Casimir inequalities for a spin-(3/2, ½) Heisenberg strip with two sites, one square and four pentagons per cell

Each cell n ∈ ℤ has spins aₙ and bₙ of lengths 3/2 and ½ (ħ = 1), and

H = Σₙ [2 aₙ·aₙ₊₁ + aₙ·bₙ₊₁ + bₙ·aₙ₊₂ + bₙ·bₙ₊₂].

Bound the ground-state energy per cell, e, in exact rationals by adding angular momenta.

Bounds and percentage ranges are rounded outwards (lower ends down, upper ends up), but a fraction's decimal after ≈ is rounded to the nearest. The gap and percentages come from the printed bounds.

Averaged over n, let x = ⟨aₙ·aₙ₊₁⟩, y = ⟨aₙ·bₙ₊₁ + bₙ·aₙ₊₂⟩/2 and z = ⟨bₙ·bₙ₊₂⟩, so that e = 2x + 2y + z. A block here is two groups of spins, with one coupling inside each and one between them. The pairs in a group of total length A add up to [A(A + 1) − Σs(s + 1)]/2, and groups of lengths A ≥ B have a scalar product in [−B(A + 1), AB]. A block's lowest level, averaged over its images under the lattice's symmetries, is a linear inequality on the means, and a linear program combines these.

Single bonds give x ≥ −15/4, y ≥ −5/4 and z ≥ −3/4, so e ≥ −15/2 − 5/2 − 3/4 = −43/4 = −10.75.

Blocks of three spins:
- a₂·(a₁ + a₃) ≥ −3/2×(3 + 1), so x ≥ −3 (the last optimum had −15/4).
- b₂·(a₁ + a₄) ≥ −½×(3 + 1), so y ≥ −1 (was −5/4).
- b₃·(b₁ + a₂) ≥ −½×(2 + 1), so y + z ≥ −3/2 (was −2).
Then e = 2x + y + (y + z) ≥ −6 − 1 − 3/2 = −17/2 = −8.5. An optimal point is x = −3, y = −1, z = −1/2.

Blocks of four spins:
- a₂·(a₁ + a₃ + b₃) ≥ −3/2×(7/2 + 1), so 2x + y ≥ −27/4 (was −7).
- b₂·(a₁ + a₄ + b₄) ≥ −½×(7/2 + 1), so 2y + z ≥ −9/4 (was −5/2).
- b₃·(b₁ + a₂ + b₅) ≥ −½×(5/2 + 1), so y + 2z ≥ −7/4 (was −2).
Then e = (2x + y) + (1/3)(2y + z) + (1/3)(y + 2z) ≥ −27/4 − 3/4 − 7/12 = −97/12 ≈ −8.0833. An optimal point is x = −35/12, y = −11/12, z = −5/12.

Blocks of five spins:
- b₃·(b₁ + a₂ + a₅ + b₅) ≥ −½×(4 + 1), so y + z ≥ −5/4 (was −4/3).
Then e = (2x + y) + (y + z) ≥ −27/4 − 5/4 = −8. An optimal point is x = −3, y = −3/4, z = −1/2. Such blocks of six gain nothing in x, y and z alone.

Bring in the uncoupled p = ⟨aₙ·bₙ + bₙ·aₙ₊₁⟩/2, which must cancel in the end:
- With a₂ + a₃ + b₃ of length ½, 3/2, 5/2 or 7/2, 3 b₁·(a₂ + a₃ + b₃) + a₂·a₃ + a₂·b₃ + a₃·b₃ is at least −9/4 − 15/4 = −6, −15/4 − 9/4 = −6, −21/4 + 1/4 = −5 or −27/4 + 15/4 = −3, so x + 4y + 3z + 4p ≥ −6.
- With a₁ + a₂ of length 0, 1, 2 or 3, −2 b₁·(a₁ + a₂) + a₁·a₂ is at least 0 − 15/4 = −15/4, −1 − 11/4 = −15/4, −2 − 3/4 = −11/4 or −3 + 9/4 = −3/4, so x − 4p ≥ −15/4.
Then e = (2/3)(2x + y) + (1/3)(x + 4y + 3z + 4p) + (1/3)(x − 4p) ≥ −9/2 − 2 − 5/4 = −31/4 = −7.75. An optimal point is x = −3, y = −3/4, z = −1/4, p = 3/16.

Bring in the uncoupled q = ⟨aₙ·aₙ₊₂⟩, r = ⟨aₙ·bₙ₊₂ + bₙ·aₙ₊₃⟩/2 and t = ⟨bₙ·bₙ₊₃⟩, which must cancel in the end:
- With a₁ + a₃ + b₃ of length ½, 3/2, 5/2 or 7/2, 7 a₂·(a₁ + a₃ + b₃) + 3 (a₁·a₃ + a₁·b₃ + a₃·b₃) is at least −35/4 − 45/4 = −20, −105/4 − 27/4 = −33, −147/4 + 3/4 = −36 or −189/4 + 45/4 = −36, so 14x + 7y + 3p + 3q + 3r ≥ −36.
- With b₁ + a₂ + a₄ + b₄ of length 0, 1, 2, 3 or 4, 8 a₃·(b₁ + a₂ + a₄ + b₄) + 3 (b₁·a₂ + b₁·a₄ + b₁·b₄ + a₂·a₄ + a₂·b₄ + a₄·b₄) is at least −27/2, −61/2, −81/2, −87/2 or −87/2, so 16x + 16y + 6p + 3q + 6r + 3t ≥ −87/2.
- With b₁ + a₃ + b₃ of length ½, 3/2 or 5/2, −5 a₁·(b₁ + a₃ + b₃) + 3 (b₁·a₃ + b₁·b₃ + a₃·b₃) is at least −15/4 − 27/4 = −21/2, −45/4 − 9/4 = −27/2 or −75/4 + 21/4 = −27/2, so 3y + 3z − 2p − 5q − 5r ≥ −27/2.
- With b₁ + a₃ of length 1 or 2, −4 a₁·(b₁ + a₃) + 3 b₁·a₃ is at least −6 − 15/4 = −39/4 or −12 + 9/4 = −39/4, so 3y − 4p − 4q ≥ −39/4.
- b₃·(b₁ + b₅) ≥ −½×(1 + 1), so z ≥ −1/2.
- With b₁ + b₃ of length 0 or 1, −2 a₁·(b₁ + b₃) + 3 b₁·b₃ is at least 0 − 9/4 = −9/4 or −3 + 3/4 = −9/4, so 3z − 2p − 2r ≥ −9/4.
- b₁·b₄ ≤ ½×½, so t ≤ 1/4.
Then e = (9/247)(14x + 7y + 3p + 3q + 3r) + (23/247)(16x + 16y + 6p + 3q + 6r + 3t) + (12/247)(3y + 3z − 2p − 5q − 5r) + (9/247)(3y − 4p − 4q) + (107/494)z + (105/494)(3z − 2p − 2r) − (69/247)t ≥ −324/247 − 2001/494 − 162/247 − 27/76 − 107/988 − 945/1976 − 69/988 = −13891/1976 ≈ −7.0299.

All two-group blocks of up to six among nine consecutive spins (ordered a₁, b₁, a₂, …), with 12 unknowns, give e ≥ −6.9733 from 12 inequalities, a separate certificate that is not printed. The uncoupled p, q, r and t were picked with hindsight, by trying subsets of the means in this program's certificate.

From above, take products of blocks in which two groups at full length are coupled to their least total spin. The projection theorem gives the moments, and a bond between blocks has their product. Periods of 1, 2, 3 and 4 cells were searched.
- Single spins, repeated every four cells: point a₁, a₃, b₃, b₄ up and b₁, a₂, b₂, a₄ down. Then x = −9/4, y = (−4×3/4 + 4×3/4)/8 = 0 and z = −1/4, so e ≤ −19/4 = −4.75.
- Pairs, repeated every four cells: couple b₁ with b₃ to a singlet, so that ⟨b₁·b₃⟩ = −3/4; likewise b₂ with b₄; point a₁, a₃ up and a₂, a₄ down. Then x = −9/4, y = 0 and z = (−2×3/4 + 2×0)/4 = −3/8, so e ≤ −39/8 = −4.875.
- Up to four spins, repeated every four cells: couple a₂ + a₄ (spin 3) with a₃ to total spin 3/2, pointing down, so that, for example, ⟨a₂·a₃⟩ = −3, ⟨aᶻ₂⟩ = −6/5 and ⟨aᶻ₃⟩ = 9/10; point a₁, b₁, b₄ up and b₂, b₃ down. Then x = (−2×9/5 − 2×3)/4 = −12/5, y = (−2×3/4 + 2×3/5 + 2×9/20 − 2×3/5)/8 = −3/40 and z = −1/4, so e ≤ −26/5 = −5.2.

Numerically, locally translation-invariant density matrices on 8 spins certify e ≥ −6.833 (2 s for the best cluster tried), and a matrix-product state of bond dimension 32 certifies e ≤ −6.245 (2 s). The gap between the rational bounds −6.9733 (from all two-group blocks) and −26/5 is 1.77, about 28% of |e| ≈ 6.245. By the numerical bounds, the rational lower bound's own error is 7 to 42% of that gap.

The matrix-product state has x = −2.733, y = −0.202, z = −0.376, p = 0.095, q = 1.690, r = 0.074 and t = 0.040 (uncertified). Its excess over −13891/1976, which includes its own error, is the sum of each inequality's slack times its multiplier:

inequality | slack | multiplier | product
14x + 7y + 3p + 3q + 3r ≥ −36 | 1.901 | 9/247 | 0.069
16x + 16y + 6p + 3q + 6r + 3t ≥ −87/2 | 2.744 | 23/247 | 0.256
3y + 3z − 2p − 5q − 5r ≥ −27/2 | 2.756 | 12/247 | 0.134
3y − 4p − 4q ≥ −39/4 | 2.004 | 9/247 | 0.073
z ≥ −1/2 | 0.124 | 107/494 | 0.027
3z − 2p − 2r ≥ −9/4 | 0.784 | 105/494 | 0.167
t ≤ 1/4 | 0.210 | 69/247 | 0.059

These products, from the rounded means, add up to 0.785.

With coupling J on the y and z bonds, e = 2x + 2Jy + Jz. Keep to coupled pairs. Other blocks then matter too:
- a₃·(b₁ + a₂ + a₄ + b₄) ≥ −3/2×(4 + 1), so x + y ≥ −15/4.

J | optimal x, y, z | e ≥
0 to 2 | −3, −3/4, −1/2 | −6 − 2J
2 to 8 | −11/4, −1, −1/4 | −11/2 − (9/4)J